Raising a lower bound a few pairs of Majorana operators at a time: one C–H σ bond and one lone pair of adenine

Adenine (C₅H₅N₅, SMILES Nc1ncnc2[nH]cnc12, with its heavy atoms numbered from the left). Bond lengths in Å: C8–H15 1.07. We keep 4 electrons in 3 localized RHF/6-31G orbitals, and freeze the other 66. Filled in the mean field: 1 = σ(C8–H15), 2 = p(N7). Empty: 3 = σ*(C8–H15).

Let a_p and b_p remove an up and a down electron from orbital p, and E_pq = a_p†a_q + b_p†b_q. Then H = Σ h_pq E_pq + ½ Σ (pq|rs) (E_pq E_rs − δ_qr E_ps) is defined by these rounded integrals, with h_pq = h_qp and (pq|rs) = (qp|rs) = (rs|pq). Any others are set to zero. That can drop small repulsion integrals. With that and the rounding, this H is only a model of the active space. Energies are in millihartree.
h11 = −2022, h22 = −1649, h33 = −1068, h13 = −109
(11|11) = 708, (11|22) = 279, (11|33) = 656, (22|22) = 567, (22|33) = 275, (33|33) = 660
(12|12) = 3, (13|13) = 160, (23|23) = 2
(11|13) = 16, (22|13) = 47, (33|13) = −10
(12|23) = 2

Number the spin orbitals so that c_p = a_p and c_(p+3) = b_p. Take the Majorana operators x_j = c_j† + c_j and w_j = c_j† − c_j, the second without its usual factor of i, to keep everything real. They all anticommute, and x_j† = x_j, w_j† = −w_j, x_j² = 1 and w_j² = −1. The occupation of spin orbital j is (1 − x_j w_j)/2. Then H is the average of this sum and its image under the exchange of up and down, j ↔ j + 3:
−3127.75 + 814.5 x1w1 + 60 x1w3 − 60 w1x3 + 814 x2w2 − 112 x3w3 + 138 x1w1x2w2 + 248 x1w1x3w3 + 177 x1w1x4w4 + 8 x1w3x4w4 − 8 w1x3x4w4 + 139.5 x1w1x5w5 + 328 x1w1x6w6 + 22.5 x1x2w2w3 + 0.75 x1w2x4w5 − 1.5 x1w2w4x5 + x1w2x5w6 − x1w2w5x6 + 40 x1w3x4w6 − 80 x1w3w4x6 + 23.5 x1w3x5w5 − 5 x1w3x6w6 − 22.5 w1x2w2x3 + 0.75 w1x2w4x5 − w1x2x5w6 + w1x2w5x6 + 40 w1x3w4x6 − 23.5 w1x3x5w5 + 5 w1x3x6w6 + 136.5 x2w2x3w3 + 141.75 x2w2x5w5 + 137.5 x2w2x6w6 + 0.5 x2w3x5w6 − x2w3w5x6 + 0.5 w2x3w5x6 + 165 x3w3x6w6

E₀ is the lowest energy of this finite-basis H for N↑ = 2 up and N↓ = 2 down electrons. ⟨H⟩ is linear in the moments, the expectation values of products of Majorana operators. As H is real, we can take the state to be real. Then products that are minus their own adjoint have moment zero, and so do those that change N↑ by an odd number. We also average the state over the exchange, so that images have the same moment. Minimizing ⟨H⟩ over all values of the moments that meet a chosen set of necessary conditions is a semidefinite program, and gives a lower bound (the moment or sum-of-squares hierarchy, or bootstrap).

The conditions that we impose are:
- Box bounds: every moment is within ±1.
- The square O†O has ⟨O†O⟩ ≥ 0 for every real combination O of the operators in a chosen basis, so that their moment matrix ⟨A†B⟩ is positive semidefinite. The basis can hold 1 and any product of two Majorana operators. The matrix has two blocks: mixed, for those that change N↑ by one, and same-spin, for the others. A moment enters the program when it first appears in H or in a condition, so a larger basis can bring new unknowns. So we test a candidate on the known part of its matrix, leaving out the operators whose products with it are new moments.
- Sum rules: ⟨(2N↑ − 4)P⟩ = ⟨(2N↓ − 4)P⟩ = 0 for every operator P that the basis can hold, where 2N↑ = 3 − x1w1 − x2w2 − x3w3 and 2N↓ = 3 − x4w4 − x5w5 − x6w6.

This H is small enough to diagonalize, so we do that first. To make a trial state, we take the main kets of the exact lowest state, and optimize and round their amplitudes. This trial state, which we don't normalize, gives an upper bound. Its kets give the occupations of the spin orbitals, whose creators stand in that order.
ψ = 100|110110⟩ − 9|011011⟩
Its energy is U ≈ −4970.736, and its correlation energy, counted from its first ket, is 13.7. By the gap we mean U minus the lower bound, and by a gain or loss a rise or fall of the lower bound. We also use E₀ to judge our progress and decide when to stop.

We start with these operators in the basis:
Block same-spin: 1, x1w1, x2w2, x3w3, x4w4, x5w5, x6w6
The bound is then −5242.0.

At each step we look for single operators or small groups that would rule out the current minimizer, and shortlist them, mainly by cheap estimates that use ψ. We try each candidate by solving again, and keep the one that raises the bound most per operator. Those that we show or work through are picked afterwards: the winner, and a sample that favours large gains and violations. Choices are made before rounding, and ties or very near ties are broken arbitrarily. Gains, losses and computed bounds follow from the rounded gaps, so a very small gain or loss shows as zero. Moments, matrix entries, weights and other diagnostics are each rounded from unrounded values, so they can disagree in the last digits, or show as zero when small. Numbers are computed in floating point unless they are called proved. Proved bounds are rounded outwards, and the windows between them come from the printed numbers, as do percentages. By the minimizer we mean the optimal moments, taken near their analytic centre if they aren't unique.

The dual solution is a certificate: it writes ⟨H⟩ as the bound plus nonnegative terms, such as weighted squares. A term's slack is its value in ψ, so the slacks add up to the gap and show where the bound, or ψ, falls short. In a tight certificate, an operator's square can therefore have a large weight only if the operator nearly annihilates ψ. A certificate's split into squares isn't unique, so squares that we quote in different places can come from different splits.

Step 1. The gap is 271.3. We try 22 candidates, and show 8.
Terms with most slack, taking at most one from each block: 80(1 − ⟨x1w3w4x6⟩) has 66; 40(1 + ⟨x1w3x4w6⟩) has 33; 40(1 + ⟨w1x3w4x6⟩) has 33.
(a) The minimizer has ⟨x1w3⟩ = −1 (0.00 in ψ; coefficient 60 in ⟨H⟩, counting every term with this moment), ⟨x1w3x5w5⟩ = −1 (0.00 in ψ; coefficient 23.5 in ⟨H⟩) and ⟨x2w2⟩ = −1. For O = x1w3 + x5w5 + 1,
⟨O†O⟩ = 3 + 2⟨x1w3x5w5⟩ + 2⟨x1w3⟩ + 2⟨x2w2⟩ = 3.00 − 2.00 − 2.00 − 2.00 = −3.00, against 1.0 in ψ.
Adding x1w3 would constrain ⟨x1w3x6w6⟩, ⟨x1w3⟩, ⟨x1x2w2w3⟩, ⟨x1w3x5w5⟩ and ⟨x1w3x4w4⟩, whose box-bound terms have slack 20 + 11 + 11 + 9 + 7 = 58. It gains 86.4.
(b) The minimizer has ⟨x1w2w4x5⟩ = 1 (0.00 in ψ; coefficient −1.5 in ⟨H⟩) and ⟨x1w1⟩ = −1. For O = x1w4 + 0.7 x1x4 + 0.7 w2x5,
⟨O†O⟩ = 1.98 + 1.4⟨x1w1⟩ − 1.4⟨x1w2w4x5⟩ = 1.98 − 1.40 − 1.40 = −0.82, against 0.60 in ψ.
Adding x1x4, x1w4 and w2x5 would constrain ⟨x1w1⟩ and ⟨x1w2w4x5⟩, whose box-bound terms have slack 2 + 2 = 4. They gain 1.5.
Gains from other candidates: x1x3 → 57.1; w1x3 → 86.4; x4w6 → 86.4; w4x6 → 86.4; x1x5, x1w5 and w2w4 → 1.5; w1x5, w1w5 and x2w6 → 1.0.
We keep x1w3. The new certificate has x1w3 in the square of x6w6 − 0.93 x1w1 − 0.08 x1w3 − 1.53 + …, with weight 172, and its cross terms with x1w3 supply 43 of the coefficient 60 of ⟨x1w3⟩ in ⟨H⟩.

Step 2. The gap is 184.9. We try 22 candidates, and show 9.
Terms with most slack: 80(1 − ⟨x1w3w4x6⟩) has 66; 40(1 + ⟨x1w3x4w6⟩) has 33.
(a) The minimizer has ⟨w1x3x6w6⟩ = −1 (0.00 in ψ; coefficient 5 in ⟨H⟩), ⟨x1w3w4x6⟩ = 1 (0.18 in ψ; coefficient −80 in ⟨H⟩), ⟨x1w3⟩ = −0.04, ⟨w1x3⟩ = 0.04 and ⟨x3w3⟩ = 1.00. For O = x3w3 + w4x6 − 0.6 x1w3 − 0.6,
⟨O†O⟩ = 2.72 + 2⟨w1x3x6w6⟩ − 1.2⟨x3w3⟩ − 1.2⟨x1w3w4x6⟩ − 1.2⟨w1x3⟩ + 0.72⟨x1w3⟩ = 2.72 − 2.00 − 1.20 − 1.20 − 0.05 − 0.03 = −1.76, against 1.3 in ψ.
Adding w4x6 would constrain ⟨x1w3w4x6⟩, ⟨w1x3x5w5⟩ and ⟨w1x3x6w6⟩, whose box-bound terms have slack 66 + 15 + 13 = 94. It gains 29.4.
(b) The minimizer has ⟨x1w2w4x5⟩ = 1 (0.00 in ψ; coefficient −1.5 in ⟨H⟩) and ⟨x2w2⟩ = −1.00. For O = w2x5 + 0.7 x1w4 + 0.7 w2w5,
⟨O†O⟩ = 1.98 − 1.4⟨x1w2w4x5⟩ + 1.4⟨x2w2⟩ = 1.98 − 1.40 − 1.40 = −0.82, against 0.58 in ψ.
Adding x1w4, w2x5 and w2w5 would constrain ⟨x1w2w4x5⟩, whose box-bound term has slack 2. They gain 1.4.
Gains from other candidates: x1x2, x1w2 and w4x5 → 1.4; x1x3, w1w3 and x4w6 → 39.8; w1x3 → 27.7; x1w4, x2x5 and w2x5 → 1.4; x1x5, x2w4 and w2w4 → 1.4; x1x6, x2w5 and w2w5 → 0.9; w1x4, w1w4 and x2w5 → 1.4.
We keep w4x6.

Step 3. The gap is 155.5. We try 22 candidates, and show 7.
(a) The minimizer has ⟨x1w3w4x6⟩ = 1.00 (0.18 in ψ; coefficient −80 in ⟨H⟩) and ⟨x1w1⟩ = −1.00. For O = x1w3 + 0.7 w1w3 − 0.7 w4x6,
⟨O†O⟩ = 1.98 + 1.4⟨x1w1⟩ − 1.4⟨x1w3w4x6⟩ = 1.98 − 1.40 − 1.40 = −0.82, against 0.35 in ψ.
Adding w1w3 gains 76.5.
(b) For O = w4x6 − 0.7 x1w3 + 0.7 x4x6,
⟨O†O⟩ = 1.98 − 1.4⟨x1w3w4x6⟩ + 1.4⟨x1w1⟩ = 1.98 − 1.40 − 1.40 = −0.82, against 0.35 in ψ.
Adding x4x6 gains 76.5.
Gains from other candidates: w1x3, w1w3 and x4w6 → 145.6; w1x3, x4x6 and x4w6 → 145.6; w4w6 → 74.1; x1w4, w2x5 and w2w5 → 1.5; w1x5, w1w5 and x2w4 → 0.7.
We keep w1w3. To see why w1w3 and x1w3 go together, note that w1w3|110110⟩ = −x1w3|110110⟩. So this ket of ψ is annihilated by w1w3 + x1w3. Its square averages to 0.032 in ψ, against 1.0 for w1w3 alone. The new certificate has w1w3 in the square of x1w3 + w1w3 − 0.36 x3w3 − 0.2 x1w1 + …, with weight 426.

In tables, O combines the new operators, and perhaps some already in the basis, so that its square has a negative average at the minimizer.

Step 4. The gap is 79.0. We try 22 candidates, and show 6.
Terms with most slack: 40(1 + ⟨x1w3x4w6⟩) has 33; 40(1 + ⟨w1x3w4x6⟩) has 33.
The off-diagonal moments that lower the minimizer's energy most, relative to ψ, are ⟨x1w3x4w6⟩ = −1 (−0.18 in ψ; coefficient 40 in ⟨H⟩) and ⟨w1x3w4x6⟩ = −1 (−0.18 in ψ; coefficient 40 in ⟨H⟩).
add | O | ⟨O†O⟩ | in ψ | gain
x1w2, x4x5, x4w5 | x4w5 + 0.7 x1w2 + 0.7 x4x5 | −0.82 | 0.58 | 0.7
w1x3 | w1x3 − 0.7 w1w3 + 0.7 w4x6 | −0.81 | 0.35 | 35.5
w2x3, x4w5, w4x5 | w2x3 − x4w5 + w4x5 | −3.0 | 1.0 | 1.9
x4w6 | x1w3 + 0.7 w1w3 + 0.7 x4w6 | −0.81 | 0.35 | 35.5
x1w4, w2x5, w2w5 | w2x5 + 0.7 x1w4 + 0.7 w2w5 | −0.82 | 0.58 | 1.5
x1x5, w2x4, w2w4 | w2w4 + 0.7 x1x5 + 0.7 w2x4 | −0.81 | 0.60 | 1.3
We keep w1x3. Note that w1x3|110110⟩ = w1w3|110110⟩. So this ket of ψ is annihilated by w1x3 − w1w3. Its square averages to 0.032 in ψ, against 1.0 for w1x3 alone. The new certificate has w1x3 in the square of w1w3 − 0.64 w1x3 + 0.37 x1w3 − 0.14 w4x6 + …, with weight 227, and its cross terms with w1x3 supply all of the coefficient 40 of ⟨w1x3w4x6⟩ in ⟨H⟩.

Step 5. The gap is 43.5. We try 22 candidates, and show 10.
Terms with most slack: 40(1 + ⟨x1w3x4w6⟩) has 33.
Off the diagonal, the energy is lowered most by ⟨x1w3x4w6⟩ = −1 (−0.18 in ψ; coefficient 40 in ⟨H⟩) and ⟨x1w2w4x5⟩ = 1 (0.00 in ψ; coefficient −1.5 in ⟨H⟩).
add | O | ⟨O†O⟩ | in ψ | gain
x1x2, x1w2, w4x5 | x1w2 + 0.7 x1x2 − 0.7 w4x5 | −0.82 | 0.58 | 1.5
x1w2, w1x2, x4w5 | x1w2 − w1x2 + x4w5 | −3.0 | 1.0 | 1.5
x1w2, w1x2, w4x5 | x1w2 − w1x2 − w4x5 | −3.0 | 1.0 | 1.5
x1w2, x4x5, w4x5 | w4x5 − 0.7 x1w2 + 0.7 x4x5 | −0.81 | 0.60 | 1.3
x1w2, w4x5, w4w5 | w4x5 − 0.7 x1w2 + 0.7 w4w5 | −0.82 | 0.58 | 1.5
w1x2, x4w5, w4x5 | w1x2 − x4w5 + w4x5 | −3.0 | 1.0 | 1.5
x4w6 | x1w3 + 0.7 w1w3 + 0.7 x4w6 | −0.81 | 0.35 | 33.6
x1x5, x1w5, w2w4 | x1x5 + 0.7 x1w5 + 0.7 w2w4 | −0.82 | 0.58 | 1.5
x1x5, w2x4, w2w4 | w2w4 + 0.7 x1x5 + 0.7 w2x4 | −0.81 | 0.60 | 1.3
w1x4, w1w4, x2w5 | w1x4 + 0.7 w1w4 + 0.7 x2w5 | −0.81 | 0.60 | 1.3
We keep x4w6. Note that x4w6|110110⟩ = −w4x6|110110⟩. So this ket of ψ is annihilated by x4w6 + w4x6. Its square averages to 0 in ψ, against 1.0 for x4w6 alone. The new certificate has x4w6 in the square of x4w6 + 0.98 w4x6 + 0.42 x1w3 + 0.3 w1x3 + …, with weight 47, and its cross terms with x4w6 supply all of the coefficient 40 of ⟨x1w3x4w6⟩ in ⟨H⟩.

Step 6. The gap is 9.90. We try 22 candidates, and show 10.
(a) The minimizer has ⟨x1w2w4x5⟩ = 1 (0.00 in ψ; coefficient −1.5 in ⟨H⟩) and ⟨x2w2⟩ = −1. For O = x1w2 + 0.7 x1x2 − 0.7 w4x5,
⟨O†O⟩ = 1.98 + 1.4⟨x2w2⟩ − 1.4⟨x1w2w4x5⟩ = 1.98 − 1.40 − 1.40 = −0.82, against 0.58 in ψ.
Adding x1x2, x1w2 and w4x5 would bring in 4 new moments, and constrain ⟨x1w2w4x5⟩, whose box-bound term has slack 1.5. They gain 1.50, though none of them helps alone.
(b) For O = x1x5 + 0.7 x1w5 + 0.7 w2w4,
⟨O†O⟩ = 1.98 + 1.4⟨x2w2⟩ − 1.4⟨x1w2w4x5⟩ = 1.98 − 1.40 − 1.40 = −0.82, against 0.58 in ψ.
Adding x1x5, x1w5 and w2w4 would constrain ⟨x1w2w4x5⟩, whose box-bound term has slack 1.5. They gain 1.50.
Gains from other candidates: x1x2, w1x2 and x4w5 → 1.23; w1x2, w1w2 and x4w5 → 1.50; x2w3, w2w3 and x5w6 → 0.50; x1w4, w1w4 and w2x5 → 1.23; x1w4, x2x5 and w2x5 → 1.50; x1x5, x2w4 and w2w4 → 1.50; w1x4, x2x5 and x2w5 → 1.50; w1x4, x2w5 and w2w5 → 1.50.
We keep x1x2, x1w2 and w4x5. Note that x1x2|110110⟩ = −x1w2|110110⟩. So this ket of ψ is annihilated by x1x2 + x1w2. Its square averages to 0 in ψ, against 1.0 for x1x2 alone. The new certificate has x1x2 in the square of x1x2 + x1w2 + …, with weight 247.

Step 7. The gap is 8.40. We try 23 candidates, and show 7.
Terms with most slack: 1.0(1 + ⟨x1w2x5w6⟩) has 1.0; 1.0(1 − ⟨x1w2w5x6⟩) has 1.0; 1.0(1 − ⟨w1x2x5w6⟩) has 1.0.
(a) The minimizer has ⟨x1w2x5w6⟩ = −1 (0.00 in ψ; coefficient 1 in ⟨H⟩), ⟨x1w2w5x6⟩ = 1 (0.00 in ψ; coefficient −1 in ⟨H⟩), ⟨w1x2x5w6⟩ = 1 (0.00 in ψ; coefficient −1 in ⟨H⟩), ⟨x1w1x2w2⟩ = 0.98, ⟨w1x2w5x6⟩ = −1 and ⟨x2w2x3w3⟩ = −0.98. For O = x4w5 − w4x5 + 0.6 x2w3 − 0.6 w2x3,
⟨O†O⟩ = 2.72 − 2⟨x1w1x2w2⟩ + 1.2⟨x1w2x5w6⟩ − 1.2⟨x1w2w5x6⟩ − 1.2⟨w1x2x5w6⟩ + 1.2⟨w1x2w5x6⟩ − 0.72⟨x2w2x3w3⟩ = 2.72 (diagonal) − 6.05 (cross terms) = −3.33, against 1.5 in ψ.
Adding x2w3, w2x3 and x4w5 would bring in 4 new moments, and constrain ⟨x1w2x5w6⟩, ⟨x1w2w5x6⟩, ⟨w1x2x5w6⟩, ⟨w1x2w5x6⟩ and ⟨x1w2x4w5⟩, whose box-bound terms have slack 1.0 + 1.0 + 1.0 + 1.0 + 0.8 = 4.8. They gain 4.39, and separately they gain 0.00, 0.00 and 0.75.
(b) For O = x1w2 − w1x2 + x5w6,
⟨O†O⟩ = 3 − 2⟨x1w1x2w2⟩ + 2⟨x1w2x5w6⟩ − 2⟨w1x2x5w6⟩ = 3.00 − 1.96 − 2.00 − 2.00 = −2.96, against 1.0 in ψ.
Adding w1x2 and x5w6 would bring in the new moments ⟨x1w3x5w6⟩ and ⟨w1x3x5w6⟩, and constrain ⟨x1w2x5w6⟩, ⟨w1x2x5w6⟩ and ⟨w1x2w4x5⟩, whose box-bound terms have slack 1.0 + 1.0 + 0.8 = 2.8. They gain 2.53, and separately they gain 0.62 and 1.00.
Gains from other candidates: w1x2, w2x3 and x4w5 → 3.32; w1x2, x5w6 and w5x6 → 4.36; w2x3 and x4w5 → 2.57; x4w5 → 0.75; x1x5, x1w5 and w2w6 → 1.00.
We keep x2w3, w2x3 and x4w5.

Step 8. The gap is 4.01. We try 22 candidates, and show 7.
Terms with most slack: 1.0(1 − ⟨x2w3w5x6⟩) has 1.0; the square of w1w3 + 0.73 x1w3 + 0.54 x1w1 + 1.24 + … with weight 18 has 0.9; 0.75(1 + ⟨w1x2w4x5⟩) has 0.8.
(a) The minimizer has ⟨x2w3w5x6⟩ = 1 (0.00 in ψ; coefficient −1 in ⟨H⟩), ⟨w2x3w5x6⟩ = −1 (0.00 in ψ; coefficient 0.5 in ⟨H⟩), ⟨x2w2⟩ = −1 and ⟨x2w2x3w3⟩ = −0.98. For O = w2x3 + 0.7 x2x3 − 0.4 x5w6 + 0.4 w5x6,
⟨O†O⟩ = 1.81 + 1.4⟨x2w2⟩ − 0.8⟨x2w3w5x6⟩ + 0.8⟨w2x3w5x6⟩ − 0.32⟨x2w2x3w3⟩ = 1.81 − 1.40 − 0.80 − 0.80 + 0.31 = −0.88, against 0.72 in ψ.
Adding x2x3, x5w6 and w5x6 would constrain ⟨x2w3w5x6⟩, ⟨x2w3x5w6⟩ and ⟨w2x3w5x6⟩, whose box-bound terms have slack 1.00 + 0.50 + 0.50 = 2.00. They gain 2.32, and separately they gain 0.33, 0.31 and 0.31.
(b) For O = x3x5 + 0.7 w2w6 + 0.7 x3w5,
⟨O†O⟩ = 1.98 − 1.4⟨x2w3w5x6⟩ + 1.4⟨x2w2⟩ = 1.98 − 1.40 − 1.40 = −0.82, against 0.58 in ψ.
Adding w2w6, x3x5 and x3w5 would constrain ⟨x2w3w5x6⟩, whose box-bound term has slack 1.00. They gain 1.00.
Gains from other candidates: w1x2 → 0.75; x2x3 → 0.33; w2w3, x5w6 and w5x6 → 2.32; x5x6 and w5x6 → 1.50; x5w6 and w5w6 → 1.50.
We keep x2x3, x5w6 and w5x6. Note that x2x3|110110⟩ = −w2x3|110110⟩. So this ket of ψ is annihilated by x2x3 + w2x3. Its square averages to 0 in ψ, against 1.0 for x2x3 alone. The new certificate has x2x3 in the square of x2x3 + 0.99 w2x3 + 0.47 x1w2 + 0.47 x1x2 + …, with weight 181.

Step 9. The gap is 1.691. We try 22 candidates, and show 6.
(a) The minimizer has ⟨w1x2w4x5⟩ = −1 (0.00 in ψ; coefficient 0.75 in ⟨H⟩) and ⟨x2w2⟩ = −1. For O = x2w4 + 0.7 w1x5 + 0.7 w2w4,
⟨O†O⟩ = 1.98 + 1.4⟨w1x2w4x5⟩ + 1.4⟨x2w2⟩ = 1.98 − 1.40 − 1.40 = −0.82, against 0.58 in ψ.
Adding w1x5, x2w4 and w2w4 would constrain ⟨w1x2w4x5⟩, whose box-bound term has slack 0.75. They gain 0.745.
(b) The minimizer has ⟨x1w1x2w2⟩ = 0.98 and ⟨x1w2w4x5⟩ = 0.01. For O = w1x2 − 0.7 x1w2 + 0.7 w4x5,
⟨O†O⟩ = 1.98 − 1.4⟨x1w1x2w2⟩ + 1.4⟨w1x2w4x5⟩ − 0.98⟨x1w2w4x5⟩ = 1.98 − 1.37 − 1.40 − 0.01 = −0.80, against 0.60 in ψ.
Adding w1x2 would constrain ⟨w1x2w4x5⟩, whose box-bound term has slack 0.75. It gains 0.749.
Gains from other candidates: x1w4, w1w4 and x2x5 → 0.613; w1w4, x2x5 and x2w5 → 0.745; w1w4, x2x5 and w2x5 → 0.745; w1x5, x2x4 and x2w4 → 0.613.
We keep w1x2.

Step 10. The gap is 0.942. We try 14 candidates, and show 4.
Gains from some candidates: w1w2 → 0.023; w4w5 → 0.023; w1w4, x2x5 and x2w5 → 0.006; w1x5, w1w5 and x2w4 → 0.006.
A larger group can help where its members can't. So when progress is slow, we may also add many of a block's operators at once, and repeatedly drop those that the certificate needs least. Of the groups along the way that are small enough for one step (never over 14) and keep over 15% of the gain that the pruning starts with, we take the one that gains most per operator. Blocks that lack fewer than four operators are left out. A dash means that the operators added gain too little to be worth pruning, or that pruning left no such group.
block | missing operators | gain from all | group left by pruning | its gain | per operator
same-spin | 9 | 0.040 | – | – | –
mixed | 36 | 0.908 | x1x4, w1x4, w1w4, x2x5, x2w5, x3x6, w3w6 | 0.877 | 0.125
We keep x1x4, w1x4, w1w4, x2x5, x2w5, x3x6 and w3w6.

With 22 operators added, the bound is −4970.801 and the gap is 0.065. We stop here, because little is left to gain in this way.

Gains from completing one block: same-spin → 0.030; mixed → 0.031.
Putting every allowed operator into the basis would leave a gap of 0.034.

To see which of the first 9 choices still matter, we take each out of the final basis in turn:
operators | gain when added | loss if removed now
x1w3 | 86.4 | 0.008
w4x6 | 29.4 | 0.006
w1w3 | 76.5 | 3.58
w1x3 | 35.5 | 0.001
x4w6 | 33.6 | 0.001
x1x2, x1w2, w4x5 | 1.50 | 2.879
x2w3, w2x3, x4w5 | 4.39 | 2.561
x2x3, x5w6, w5x6 | 2.32 | 1.812
w1x2 | 0.749 | 0.001

The sum-of-squares certificate for the conditions that we chose, rounded to rational numbers and verified in exact arithmetic, proves E₀ ≥ −4970.802. These are some of its main squares:
weight | operator | slack
381 | w1w3 + 0.83 x1w3 − 0.19 w1x3 − 0.14 w4x6 + … | 0.026
146 | x2x3 + 0.99 w2x3 − 0.04 x1w2 − 0.04 x1x2 + … | 0.003
91 | x2x5 + x2w5 + … | 0.001
72 | w1x4 + 0.58 w1w4 + 0.43 x1x4 + 0.1 x3x6 + … | 0.004
5.4 | x1x4 − w1w4 − 0.58 x3x6 + 0.58 w3w6 | <0.0001
4.7 | x4w6 + w4x6 + x1w3 + w1x3 | <0.0001

With the trial state, we have proved −4970.802 ≤ E₀ ≤ −4970.736, a window of 0.066, or 0.48% of ψ's correlation energy. Our earlier diagonalization gave E₀ ≈ −4970.770, so the lower bound is off by 0.032 and the upper by 0.034.